Bound states of a waveguide dead end with one lead

· · A · B
C · D · E
F G H I J
K · L M ·
N · · O →

The lettered columns are 3, 2, 2, 2 and 3 wide, and the rows, from the top, 3, 2, 2, 2 and 3 high. The arrow continues its row or column to infinity. With hard walls, bound the eigenvalues λₙ of −∇² below the continuum.

Bounds are rounded outwards (lower ones down, upper ones up). Gaps and binding energies come from the printed numbers.

The lead is 3 wide, so the continuum's edge is π²/9 = 1.096623. Hersch's method gives each shared border its own number p, and adds p∫ψ² over that border to the energy on one side and −p∫ψ² on the other, which changes nothing in total. Each piece then separates into intervals with these Robin coefficients at their ends (∞ at walls), and λ₁ is at least the lowest piece's level. The table gives each interval's two coefficients and its ground state, with rounded constants and coordinates measured within the piece, and adds up the exact levels, each rounded down.

piece | x ends: ground state | y ends: ground state | level ≥
A | (∞, ∞): sin(πx/2) | (−1.2, ∞): sinh(1.20(3−y)) | 2.467 − 1.436 = 1.031
B | (∞, ∞): sin(πx/3) | (−0.5, ∞): sinh(0.429(3−y)) | 1.096 − 0.185 = 0.911
C | (∞, ∞): sin(πx/3) | (−0.6, ∞): sinh(0.395(2−y)) | 1.096 − 0.157 = 0.939
D | (∞, ∞): sin(πx/2) | (−1.2, 1.2): exp(−1.2y) | 2.467 − 1.440 = 1.027
E | (∞, ∞): sin(πx/3) | (−0.5, 0.5): exp(−0.5y) | 1.096 − 0.250 = 0.846
F | (∞, 0.2): sin(0.627x) | (0.5, 0.6): cos(0.679y − 0.63) | 0.392 + 0.461 = 0.853
G | (−0.2, −1.2): cosh(1.23x − 0.16) | (∞, ∞): sin(πy/2) | −1.501 + 2.467 = 0.966
H | (1.2, 0.2): sin(0.674x + 0.51) | (0.1, 1.2): sin(0.625(2−y) + 0.48) | 0.454 + 0.390 = 0.844
I | (−0.2, 0.5): sin(0.204(2−x) + 0.39) | (0.2, ∞): sin(0.895(2−y)) | 0.041 + 0.801 = 0.842
J | (−0.5, ∞): sinh(0.429(3−x)) | (∞, 0.5): sin(1.01y) | −0.185 + 1.028 = 0.843
K | (∞, ∞): sin(πx/3) | (0.5, −0.5): exp(0.5y) | 1.096 − 0.250 = 0.846
L | (∞, −0.2): sin(0.632x) | (∞, −0.1): sin(0.716y) | 0.399 + 0.512 = 0.911
M | (0.2, ∞): sin(0.895(2−x)) | (0.5, −0.2): sin(0.204y + 0.39) | 0.801 + 0.041 = 0.842
N | (∞, ∞): sin(πx/3) | (∞, −0.5): sinh(0.429y) | 1.096 − 0.185 = 0.911
O | (∞, 0.49): sin(1.01x) | (∞, −0.5): sinh(0.429y) | 1.022 − 0.185 = 0.837

The lead at O, with p = −0.49, has π²/9 − 0.49² ≥ 0.856. So λ₁ ≥ 0.837.

Cutting off a lead 1.5 widths down with a Robin wall of coefficient κ leaves a tail that costs at least its threshold minus κ². So λₙ is at least the smaller of that and the cut region's n-th level, which finite elements bound by Lehmann–Goerisch. The same functions, with tails that decay at the rate κ, give upper bounds. Binding is the edge minus the upper bound.

n | κ | lower | upper | binding/edge | gap/binding
1 | 0.3202 | 0.993963 | 0.994039 | 9.35% | 0.074%

Neumann cuts at the arrows' tails leave level 2 at or above 1.108, so exactly one level lies below the edge. The maps give the trial probabilities in percent (uncertified).

n = 1, with 1% in the lead:
 ·  · <1  · <1
<1  ·  1  ·  1
<1  1 30 23  2
<1  · 18 21  ·
<1  ·  ·  2  ·